Local energies of the spin-(1, ½) XYZ chain

Each cell n ∈ ℤ has spins aₙ and bₙ of lengths 1 and ½ (ħ = 1), and

H = Σₙ [−aˣₙbˣₙ − bˣₙaˣₙ₊₁ − 0.25 (aʸₙbʸₙ + bʸₙaʸₙ₊₁) − 0.4 (aᶻₙbᶻₙ + bᶻₙaᶻₙ₊₁)].

Bound the ground-state energy per cell, e, by Barta's inequality with Jastrow functions.

Bounds are rounded outwards (lower ones down, upper ones and ⟨H⟩ up), but a fraction's decimal after ≈ is rounded to the nearest. Gaps come from the printed bounds.

No off-diagonal element in the z basis is positive. The ground state is then nonnegative, so for any ψ > 0, e is an average of the local energy Hψ/ψ per cell over configurations, and at least its minimum. For spins of length s and z component m, put ψ = φ Π √binomial(2s, s + m). A step from m to m ± 1 then contributes s ∓ m in place of a square root. A pattern lists the sites in the order a₁, b₁, a₂, … and repeats. In patterns, +, 0 and − are m = 1, 0 and −1.

For φ = 1 the local energy is −1.15 on +↑, −0.85 on +↓, −1 on 0↑ and −1.075 on +↑0↑, and a search of all patterns finds nothing lower than −1.15.

For φ = Πₙ u^((aᶻₙ)²), lowering aᶻₙ and lowering bᶻₙ multiplies φ by u^(−2aᶻₙ + 1); lowering aᶻₙ and raising bᶻₙ, by u^(−2aᶻₙ + 1); lowering bᶻₙ and lowering aᶻₙ₊₁, by u^(−2aᶻₙ₊₁ + 1); lowering bᶻₙ and raising aᶻₙ₊₁, by u^(2aᶻₙ₊₁ + 1) (with the values before the move).

pattern | local energy | at u = 12/11
+↑ | −0.4 − 0.75u⁻¹ | −1.0875
+↓ | 0.4 − 1.25u⁻¹ | −0.7458
0↑ | −u | −1.0909
+↑+↓ | −u⁻¹ | −0.9167
+↑0↑ | −0.2 − 0.375u⁻¹ − 0.5u | −1.0892

Each piece of the local energy depends on at most two consecutive spins, so a configuration is a path through overlapping words, and the lowest is a cycle. The table shows a few, including the lowest from a search of them all, the pattern 0↑, so e ≥ −12/11 ≈ −1.0909.

A matrix-product state of bond dimension 8 gives e ≤ −1.003014. Each row below optimizes one factor for every product of z components of its type and of even degree. Distances count places in the order above. The factors printed above were simplified, so a row of the same type can do better. A gap is the distance to −1.003014 as a fraction of |e| ≈ 1.003014.

products | factors | e ≥ | gap | some lowest patterns | ⟨H⟩ in ψ | time
one site | 1 | −1.089 | 8.6% | +↑, 0↑ | −0.9963 | 0.01 s
pairs, distance ≤ 1 | 3 | −1.026 | 2.3% | +↑, +↓, 0↑ | −1.00282 | 0.01 s
pairs, distance ≤ 2 | 5 | −1.0071 | 0.41% | +↑, 0↑, +↑−↑0↓ | −1.00299 | 0.05 s
pairs, distance ≤ 3 | 7 | −1.0056 | 0.26% | +↑, +↑−↓, +↓−↑ | −1.00300 | 0.07 s
pairs, distance ≤ 4 | 9 | −1.0049 | 0.19% | +↑, 0↑0↓, +↑0↓0↑ | −1.00301 | 0.3 s
degree ≤ 4, distance ≤ 2 | 9 | −1.0055 | 0.25% | +↑, 0↑, 0↓ | −1.00300 | 0.07 s
degree ≤ 4, distance ≤ 3 | 19 | −1.00368 | 0.066% | +↑, 0↑, 0↓ | −1.003014 | 0.2 s

So local energies and that state give −1.00368 ≤ e ≤ −1.003014. The lower bound comes from the optimized factors of the row “degree ≤ 4, distance ≤ 3”, by a separate certificate that is not printed. For comparison, locally translation-invariant density matrices on six spins give e ≥ −1.003020 (0.4 s). Altogether, with those density matrices, −1.003020 ≤ e ≤ −1.003014.